Bounds along a uniform stretch of LiHeH₂⁵⁺ (line)

Two electrons move in the continuum around fixed nuclei: Li, H(1), He and H(2) lie on a line in that order, with spacing R. In atomic units Ĥ = h₁ + h₂ + 1/r₁₂ + 11.5/R, with h = −∇²/2 − 3/r_Li − 1/r_H(1) − 2/r_He − 1/r_H(2), and the last term of Ĥ is the Coulomb energy among the centres. The point group is C∞v, of whose rotations about the z axis only multiples of 45° are used to sort the states. Enclose the lowest singlet and triplet at R = 0.8, 1.25 and 2.5, and the two-electron levels between those sizes.

Bounds are rounded outwards (lower ones down, upper ones up), with a²L rounded down and the tangents' coefficients up. Gaps come from the printed numbers.

Certified lower bounds on the lowest few levels of h are:

R | 1σ | 2σ | 3σ | 1π
0.8 | −7.608 | −6.120 | −3.865 | −3.631
1.25 | −6.409 | −4.865 | −3.643 | −2.926
2.5 | −5.439 | −3.408 | −2.647 | −2.056

The electrons' repulsion is positive, so filling those levels gives a lower bound, called bare. Bazley's bound restores part of the repulsion, by the Cauchy–Schwarz inequality 1/r₁₂ ≥ (Q r₁₂ Q)⁻¹ on a set Q of orbital pairs. Correlated Gaussians give the upper bound. If that lies below Bazley's bound ρ on the next level of the same symmetry (or a later one, if several are treated together), their residual, weighted by the inverse kinetic energy, gives a third lower bound (Temple and Lehmann). The lowest singlet has no node and so is totally symmetric, while for other spins the lower bounds are taken over every symmetry and Gaussians are tried in the likeliest. The leading configurations' weights are uncertified. These first tables omit the Coulomb energy among the centres, and give in brackets the gap to the upper bound as a share of the trial function's mean electron repulsion W.

R | lowest singlet found | W | bare | Bazley | ρ | best enclosure
0.8 | ¹Σ⁺ (1σ)² 87%, 1σ 2σ 11% | 1.229 | −15.216 | −13.817 (6.4%) | −12.693 | [−13.738318, −13.738136] (0.015%)
1.25 | ¹Σ⁺ (1σ)² 85%, 1σ 2σ 12% | 1.347 | −12.818 | −11.321 (10%) | −10.782 | [−11.181689, −11.181453] (0.018%)
2.5 | ¹Σ⁺ (1σ)² 96% | 1.562 | −10.878 | −9.317 (10%) | −8.645 | [−9.1541923, −9.1541315] (0.0039%)

R | lowest triplet found | W | bare | Bazley | ρ | best enclosure
0.8 | ³Σ⁺ 1σ 2σ 99% | 0.676 | −13.728 | −13.038 (1.8%) | −10.756 | [−13.0257087, −13.0256341] (0.011%)
1.25 | ³Σ⁺ 1σ 2σ 99% | 0.438 | −11.274 | −10.826 (2.0%) | −9.434 | [−10.8174247, −10.8173473] (0.018%)
2.5 | ³Σ⁺ 1σ 2σ over 99% | 0.202 | −8.847 | −8.645 (3.0%) | −7.659 | [−8.6389395, −8.6389195] (0.0099%)

R | triplet − singlet with Bazley's bounds | with the best
0.8 | [0.700136, 0.7913659] | [0.7124273, 0.7126839]
1.25 | [0.355453, 0.5036527] | [0.3640283, 0.3643417]
2.5 | [0.5091315, 0.6780805] | [0.5151920, 0.5152728]

Scaling lengths by R turns R²Ĥ into a kinetic energy plus R times a fixed potential, so for the total energy R²E is concave. At each size a, adding the centres' unrounded energy gives totals L ≤ E ≤ U. Chords of a²L bound R²E from below, and the trial function, of kinetic energy T, gives the tangent a²T + a(U − T)R from above. U is raised by 0.0001, which covers the rounding of T for R ≥ a/2.

a | singlet [L, U] | T | a²L | tangent | halfway to the next size
0.8 | [0.6366, 0.6370] | 6.7115 | 0.4074 | 4.2954 − 4.8596R | E(1.025) ∈ [−1.28, −0.65]
1.25 | [−1.9817, −1.9813] | 6.7633 | −3.0965 | 10.5677 − 10.9307R | E(1.875) ∈ [−4.5, −2.8]
2.5 | [−4.5542, −4.5540] | 7.2538 | −28.4638 | 45.3363 − 29.5195R | —

a | triplet [L, U] | T | a²L | tangent | halfway to the next size
0.8 | [1.3492, 1.3495] | 7.4870 | 0.8634 | 4.7917 − 4.9100R | E(1.025) ∈ [−0.80, −0.22]
1.25 | [−1.6175, −1.6172] | 6.5526 | −2.5274 | 10.2385 − 10.2122R | E(1.875) ∈ [−4.0, −2.5]
2.5 | [−4.0390, −4.0388] | 6.4776 | −25.2438 | 40.4850 − 26.2910R | —